Is the CCSD density matrix that of any state? Uracil (C₄H₄N₂O₂) with C4–O2 at 1.7 Å, (10e, 9o)

The model geometry is planar Cs, with these bond lengths in Å: C1–O1 1.21; C1–C2 1.45; C1–N2 1.40; C2–C3 1.34; C3–N1 1.36; C4–N1 1.38; C4–O2 1.20; C4–N2 1.37; C2–H1 1.08; C3–H2 1.08; N1–H3 1.01; N2–H4 1.01. Angles: N2–C1–C2 113°, O1–C1–C2 126°, C3–C2–C1 120°, C4–N2–C1 128°, O2–C4–N2 124°, H1–C2–C1 118°, H4–N2–C1 116°, H2–C3–C2 122°, H3–N1–C3 121°. From there C4–O2 is set to 1.7 Å, the pieces moving rigidly. H is the Coulomb Hamiltonian of 10 electrons in the 9 natural orbitals of a ¹A′ CASSCF/6-31G solution, with 24 inner orbitals (23 a′, 1 a″) kept full. This finite model is defined by its integrals in double precision, and its lower bounds say nothing about the continuum.

Orbitals (Cs labels; main atomic weights):
1 (a″): π(C4–N2, C1–N2); N2 2p 76%, C1 2p 11%
2 (a″): π(C–O, C–C); O1 2p 34%, C1 2p 27%, C2 2p 21%
3 (a″): π(C4–O2); O2 2p 72%, C4 2p 15%
4 (a′): σ(C4–O2); O2 2p 49%, C4 2p 32%
5 (a″): π(C2–C3); C2 2p 32%, O1 2p 27%, C3 2p 25%
6 (a″): π*(C–C, C–O, C–N); C4 2p 28%, C3 2p 24%, C2 2p 21%
7 (a′): σ*(C4–O2); O2 2p 50%, C4 2p 25%
8 (a″): π*(C–O, C–N); C1 2p 26%, C4 2p 21%, O1 2p 19%
9 (a″): π*(C–O, C–C, C–N); C1 2p 28%, C2 2p 23%, C3 2p 15%

The determinant Φ with occupations |222220000⟩ lies at −412.1321 hartree. E is H's lowest singlet eigenvalue, in millihartree (mEh) from there, and −E will be called the correlation energy. Which positivity conditions do the CCSD moments break, and does that take the CCSD energy below E?

Energy bounds are rounded outwards (lower ones down, upper ones up), and the Hartree–Fock, MP2, CCSD and CCSD(T) energies towards E. The bounds' gaps, and the percentages that follow, come from the printed numbers.

⟨H⟩ is linear in the one- and two-electron density matrices (the moments), so its minimum under conditions that every state obeys is a lower bound, here certified in interval arithmetic. The minimizing moments are called the optimum. With annihilators a, occupations n = a†a and their total N, ⟨B†B⟩ ≥ 0 for any linear combination B of monomials aa (D), a†a† (Q) or a†a (G). For aaa (T1) or a†aa (T2), the three-electron terms cancel in ⟨B†B + BB†⟩ ≥ 0. The moments are spin-invariant, and obey the sum rules ⟨X(N − 10)⟩ = ⟨XS_z⟩ = 0 for X = 1 or a†a.

Full CI (2,744 ¹A′ functions) gives a state Ψ with the leading weights |222220000⟩ 0.846, |222020200⟩ 0.022, |221121100⟩ 0.016, |221120110⟩ 0.010, |212210011⟩ 0.0088, |212211001⟩ 0.0084. Ψ proves E ≤ −168.848 and is numerically exact, so a lower bound's gap to that is its own slack. MP2, CCSD (iterated from the CISD amplitudes) and CCSD(T) are floating-point values for the same H, on the restricted Hartree–Fock solution that Φ relaxes to. Its HOMO–LUMO gap is 0.53 hartree. In mEh from Φ, it lies at −15.818, MP2 at −111.022, CCSD at −164.442 and CCSD(T) at −167.549.

The CCSD moments are symmetrized matrix elements between its left (Λ) and right states. They obey the sum rules and give its energy, but since the two states differ, squares need not be positive. Like the optima, they are uncertified. In this selection, n with no arrow counts both spins, and S is an orbital's spin.
rounded mean of | Ψ | CCSD | DQG+T1+T2 | DQG
n₁ | 1.995 | 1.995 | 1.995 | 1.985
n₂ | 1.942 | 1.943 | 1.942 | 1.939
n₃ | 1.914 | 1.932 | 1.910 | 1.898
n₄ | 1.910 | 1.916 | 1.905 | 1.895
n₅ | 1.909 | 1.913 | 1.908 | 1.902
n₆ | 0.100 | 0.087 | 0.103 | 0.117
n₇ | 0.092 | 0.086 | 0.096 | 0.108
n₈ | 0.089 | 0.080 | 0.091 | 0.103
n₉ | 0.050 | 0.048 | 0.051 | 0.053
a†₇↑a†₇↓a₄↓a₄↑ | −0.153 | −0.147 | −0.156 | −0.170
a†₆↑a†₆↓a₅↓a₅↑ | −0.087 | −0.083 | −0.087 | −0.078
a†₈↑a†₈↓a₅↓a₅↑ | −0.078 | −0.078 | −0.078 | −0.096
S₄·S₇ | −0.022 | −0.022 | −0.022 | −0.023
S₂·S₅ | −0.019 | −0.019 | −0.019 | −0.016

An eigenvalue is the least value of a condition's mean square over B with coefficients of norm 1. For the CCSD moments:
condition | eigenvalue | its operator B
D | −0.00054 | 0.52 a₈↓a₆↑ − 0.52 a₈↑a₆↓ + 0.40 a₆↓a₆↑ + 0.39 a₈↓a₈↑ + 0.18 a₉↓a₆↑ + …
Q | −0.00061 | 0.86 a†₃↑a†₃↓ − 0.32 a†₃↑a†₅↓ + 0.32 a†₃↓a†₅↑ + 0.11 a†₂↑a†₃↓ − 0.11 a†₂↓a†₃↑ + …
G | −0.0017 | 0.43 a†₄↑a₇↑ + 0.43 a†₄↓a₇↓ + 0.38 a†₃↑a₆↑ + 0.38 a†₃↓a₆↓ + 0.30 a†₃↑a₈↑ + …
T1 | −0.00040 | 0.54 a₆↓a₆↑a₁↑ − 0.51 a₈↑a₆↓a₁↑ + 0.34 a₈↓a₆↑a₁↑ + 0.33 a₉↓a₈↑a₁↑ + 0.21 a₉↓a₆↑a₁↑ + …
T2 | −0.0026 | 0.38 n₇↑a₄↑ − 0.32 a†₃↑a₆↑a₄↑ − 0.31 a†₃↓a₆↓a₄↑ − 0.26 a†₄↓a₇↓a₄↑ − 0.25 a†₃↑a₈↑a₄↑ + …

CCSD violates D, for example on orbitals 3 [π(C4–O2)], 6 [π*(C–C, C–O, C–N)], 8 [π*(C–O, C–N)] and 9 [π*(C–O, C–C, C–N)]. Take B₁ = a₉↑a₃↑, B₂ = a₉↑a₈↑ and B₃ = a₉↑a₆↑.
rounded mean of | Ψ | CCSD
B₁†B₁ = n₃↑n₉↑ | 0.01994 | 0.02045
B₂†B₂ = n₈↑n₉↑ | 0.00120 | 0.00011
B₃†B₃ = n₆↑n₉↑ | 0.00132 | 0.00006
B₁†B₂ = n₉↑a†₃↑a₈↑ | −0.00001 | 0.00087
B₁†B₃ = n₉↑a†₃↑a₆↑ | −0.00001 | 0.00118
B₂†B₃ = n₉↑a†₈↑a₆↑ | −0.00005 | −0.00008
For B = B₁ − 5B₂ − 7B₃, the last column gives ⟨B†B⟩ = 0.02045 + 25×0.00011 + 49×0.00006 − 10×0.00087 − 14×0.00118 − 70×0.00008 = −0.00468, against 0.11136 in Ψ.

CCSD violates Q, for example on orbitals 3 [π(C4–O2)], 5 [π(C2–C3)] and 6 [π*(C–C, C–O, C–N)]. Take B₁ = a†₅↑a†₆↑ and B₂ = a†₃↑a†₅↑.
rounded mean of | Ψ | CCSD
B₁†B₁ = (1−n₅↑)(1−n₆↑) = 1 − n₅↑ − n₆↑ + n₅↑n₆↑ | 0.02552 | 0.02600
B₂†B₂ = (1−n₃↑)(1−n₅↑) = 1 − n₃↑ − n₅↑ + n₃↑n₅↑ | 0.00188 | −0.00006
B₁†B₂ = (1 − n₅↑)a†₃↑a₆↑ | 0.00005 | 0.00201
The last column's −0.00006 for B₂ is already impossible, and the cross term makes it worse. For B = B₁ − 8B₂, ⟨B†B⟩ = 0.02600 − 64×0.00006 − 16×0.00201 = −0.01000, against 0.14504 in Ψ.

CCSD violates G, for example on orbitals 3 [π(C4–O2)], 4 [σ(C4–O2)], 5 [π(C2–C3)] and 7 [σ*(C4–O2)]. Take B₁ = a†₅↑a₄↓, B₂ = a†₃↑a₇↓ and B₃ = a†₅↑a₇↓.
rounded mean of | Ψ | CCSD
B₁†B₁ = n₄↓(1−n₅↑) = n₄↓ − n₄↓n₅↑ | 0.04213 | 0.04213
B₂†B₂ = (1−n₃↑)n₇↓ = n₇↓ − n₃↑n₇↓ | 0.01489 | 0.01241
B₃†B₃ = (1−n₅↑)n₇↓ = n₇↓ − n₅↑n₇↓ | 0.00342 | 0.00135
B₁†B₂ = a†₄↓a₅↑a†₃↑a₇↓ = −a†₃↑a†₄↓a₇↓a₅↑ | 0.00127 | 0.00100
B₁†B₃ = (1 − n₅↑)a†₄↓a₇↓ | −0.00054 | 0.00226
B₂†B₃ = −n₇↓a†₅↑a₃↑ | −0.00418 | −0.00397
For B = B₁ − 4B₂ − 12B₃, the last column gives ⟨B†B⟩ = 0.04213 + 16×0.01241 + 144×0.00135 − 8×0.00100 − 24×0.00226 − 96×0.00397 = −0.00827, against 0.37437 in Ψ.

CCSD violates T1, for example on orbitals 1 [π(C4–N2, C1–N2)], 3 [π(C4–O2)], 6 [π*(C–C, C–O, C–N)], 8 [π*(C–O, C–N)] and 9 [π*(C–O, C–C, C–N)]. Take B₁ = a₈↑a₃↑a₁↑, B₂ = a₉↑a₈↑a₁↑ and B₃ = a₈↑a₆↑a₁↑ (braces are anticommutators).
rounded mean of | Ψ | CCSD
{B₁†, B₁} = n₁↑n₃↑n₈↑ + (1−n₁↑)(1−n₃↑)(1−n₈↑) = 1 − n₁↑ − n₃↑ − n₈↑ + n₁↑n₃↑ + n₁↑n₈↑ + n₃↑n₈↑ | 0.02715 | 0.02783
{B₂†, B₂} = n₁↑n₈↑n₉↑ + (1−n₁↑)(1−n₈↑)(1−n₉↑) | 0.00214 | 0.00111
{B₃†, B₃} = n₁↑n₆↑n₈↑ + (1−n₁↑)(1−n₆↑)(1−n₈↑) | 0.00261 | 0.00051
{B₁†, B₂} = −[n₁↑n₈↑ − (1−n₁↑)(1−n₈↑)]a†₃↑a₉↑ = (1 − n₁↑ − n₈↑)a†₃↑a₉↑ | −0.00015 | −0.00068
{B₁†, B₃} = [n₁↑n₈↑ − (1−n₁↑)(1−n₈↑)]a†₃↑a₆↑ = −(1 − n₁↑ − n₈↑)a†₃↑a₆↑ | 0.00010 | 0.00214
{B₂†, B₃} = −[n₁↑n₈↑ − (1−n₁↑)(1−n₈↑)]a†₉↑a₆↑ = (1 − n₁↑ − n₈↑)a†₉↑a₆↑ | 0.00064 | 0.00066
For B = B₁ + 5B₂ − 8B₃, the last column gives ⟨B†B + BB†⟩ = 0.02783 + 25×0.00111 + 64×0.00051 − 10×0.00068 − 16×0.00214 − 80×0.00066 = −0.00562, against 0.19339 in Ψ.

The lower bounds L are:
conditions | L | gap over −E | seconds
DQ | −1716.546 | 917% | 0.5
DQG | −183.195 | 8.5% | 0.6
DQG+T1 | −175.065 | 3.7% | 1.4
DQG+T1+T2 | −170.427 | 0.94% | 14
Each comes with an identity ⟨H⟩ − L = a sum of squares, which holds for any moments that obey the sum rules. Split by condition, the certificates found give, in mEh:
certificate | moments | D | Q | G | T1 | T2 | rounding | ⟨H⟩ − L
DQ | Ψ | 114.422 | 1433.275 | – | – | – | 0.001 | 1547.698
DQ | CCSD | 111.958 | 1440.146 | – | – | – | 0.000 | 1552.104
DQG | Ψ | 0.889 | 2.293 | 11.164 | – | – | 0.001 | 14.347
DQG | CCSD | 1.006 | 3.105 | 14.642 | – | – | 0.000 | 18.753
DQG+T1 | Ψ | 0.131 | 0.570 | 3.603 | 1.912 | – | 0.001 | 6.217
DQG+T1 | CCSD | 0.132 | 0.630 | 7.515 | 2.346 | – | 0.000 | 10.623
DQG+T1+T2 | Ψ | 0.004 | 0.009 | 0.853 | 0.007 | 0.705 | 0.001 | 1.579
DQG+T1+T2 | CCSD | 0.050 | 0.092 | 2.370 | 0.025 | 3.448 | 0.000 | 5.985

CCSD is at least 4.406 mEh above E (about 2.6% of −E), although no state has its moments. CCSD(T) is at least 1.299 mEh above E (about 0.77% of −E). MP2 is at least 57.826 mEh above E (about 34% of −E).